Lowest level of an undecomino with hard, attractive and free walls

· A B · ·
C D E F ·
G H I J K

In the union of these 11 unit squares, a particle has the energy ∫|∇ψ|² + ∮αψ², so that ∂ψ/∂n + αψ = 0 on the boundary. Here α = 0 (free, or Neumann) along the bottom of GHIJK; α = −0.5 along the top of F; and α = ∞ (hard, ψ = 0) on every other wall. Bound the lowest eigenvalue λ, in the continuum, and decide its sign. Which shared edges matter most to the lower bound?

Bounds are rounded outwards (lower ones down, upper ones up). Gaps and losses come from the printed numbers.

Along a straight run of squares, the energy per unit probability is at least the lowest level of an interval with the same length and end coefficients.

direction | runs | length | α at the ends | level ≥
along x | AB | 2 | ∞, ∞ | 2.467
along x | CDEF | 4 | ∞, ∞ | 0.616
along x | GHIJK | 5 | ∞, ∞ | 0.394
along y | ADH, BEI | 3 | 0, ∞ | 0.274
along y | CG | 2 | 0, ∞ | 0.616
along y | FJ | 2 | −0.5, 0 | −0.360
along y | K | 1 | 0, ∞ | 2.467

No square's two runs are cheaper than J's, so slicing gives λ ≥ 0.034.

From above, try a piecewise bilinear ψ with these corner values:

 ·  0  0  0  ·  ·
 0  0  6  0  0  ·
 0  9 13 10  0  0
 0 12 17 13  6  0

Summed over A to K, ∫|∇ψ|² = (144 + 144 + 324 + 538 + 564 + 400 + 684 + 196 + 148 + 564 + 144)/6 = 1925/3 and ∫ψ² = (144 + 144 + 324 + 2032 + 2172 + 400 + 1332 + 5950 + 6394 + 2172 + 144)/36 = 5302/9. The integral of ψ² is 0 where α = −0.5. So λ ≤ 525/482 ≤ 1.090.

Hersch's method gives each shared edge its own number p, and adds p∫ψ² over that edge to the energy on one side and −p∫ψ² on the other, which changes nothing in total. Each square then separates into intervals with these Robin coefficients at their ends (α at walls), and λ is at least the lowest square's level. The table gives each interval's two coefficients and its ground state, with rounded constants and coordinates measured within the square, and adds up the exact levels, each rounded down.

square | x ends: ground state | y ends: ground state | level ≥
A | (∞, −0.27): sin(1.38x) | (−1.33, ∞): sinh(1.03(1−y)) | 1.896 − 1.058 = 0.838
B | (0.27, ∞): sin(1.73(1−x)) | (−1.62, ∞): sinh(1.45(1−y)) | 2.978 − 2.107 = 0.871
C | (∞, −1.19): sinh(0.769x) | (−0.47, ∞): sin(1.20(1−y)) | −0.593 + 1.431 = 0.838
D | (1.19, −0.15): cos(0.795x − 0.98) | (−0.45, 1.33): sin(0.466(1−y) + 0.34) | 0.632 + 0.216 = 0.848
E | (0.15, 0.15): cos(0.541x − 0.27) | (−0.31, 1.62): sin(0.745(1−y) + 0.43) | 0.292 + 0.555 = 0.847
F | (−0.15, ∞): sin(1.47(1−x)) | (−0.68, −0.5): cosh(1.15(1−y) − 0.47) | 2.158 − 1.318 = 0.840
G | (∞, −0.85): sin(0.661x) | (0, 0.47): cos(0.636y) | 0.436 + 0.404 = 0.840
H | (0.85, −0.16): cos(0.669x − 0.90) | (0, 0.45): cos(0.624y) | 0.447 + 0.389 = 0.836
I | (0.16, 0.44): cos(0.745x − 0.21) | (0, 0.31): cos(0.530y) | 0.555 + 0.280 = 0.835
J | (−0.44, 1.49): sin(0.539(1−x) + 0.35) | (0, 0.68): cos(0.742y) | 0.290 + 0.550 = 0.840
K | (−1.49, ∞): sinh(1.27(1−x)) | (0, ∞): cos(πy/2) | −1.623 + 2.467 = 0.844

Hence λ ≥ 0.835, set by I. Subdividing tightens this. Each row below uses the optimal p on its grid for the lower bound, and Rayleigh–Ritz with piecewise biquadratic functions for the upper one. The best trial state's kinetic energy is 0.941. Graded parts grow as 1:3:5:… from both ends.

parts per side | numbers p | functions | lower | upper | gap/kinetic energy | time
1 | 14 | 39 | 0.840 | 0.966 | 13% | 10 ms
2 equal | 72 | 167 | 0.872 | 0.951 | 8.4% | 20 ms
4 graded | 320 | 687 | 0.904 | 0.938 | 3.6% | 40 ms
8 graded | 1344 | 2783 | 0.919 | 0.933 | 1.5% | 0.1 s
16 graded | 5504 | 11199 | 0.9255 | 0.9307 | 0.55% | 0.7 s

The attraction is too weak to pull λ below zero, which slicing is the first to prove.

The undivided squares give 0.8409 with optimal p. Here one edge at a time is held at p = 0, a plain Neumann cut, and the others are re-optimized.

edge | size of its best p | λ ≥ | loss
J–K | 1.49 | 0.6799 | 0.1610
G–H | 0.85 | 0.6931 | 0.1478
B–E | 1.63 | 0.7020 | 0.1389
I–J | 0.44 | 0.7400 | 0.1009
C–D | 1.20 | 0.7726 | 0.0683
A–D | 1.33 | 0.7739 | 0.0670
F–J | 0.67 | 0.7873 | 0.0536
D–H | 0.45 | 0.7925 | 0.0484
E–I | 0.32 | 0.8022 | 0.0387
H–I | 0.16 | 0.8166 | 0.0243
C–G | 0.46 | 0.8337 | 0.0072
E–F | 0.15 | 0.8347 | 0.0062
D–E | 0.15 | 0.8365 | 0.0044
A–B | 0.27 | 0.8394 | 0.0015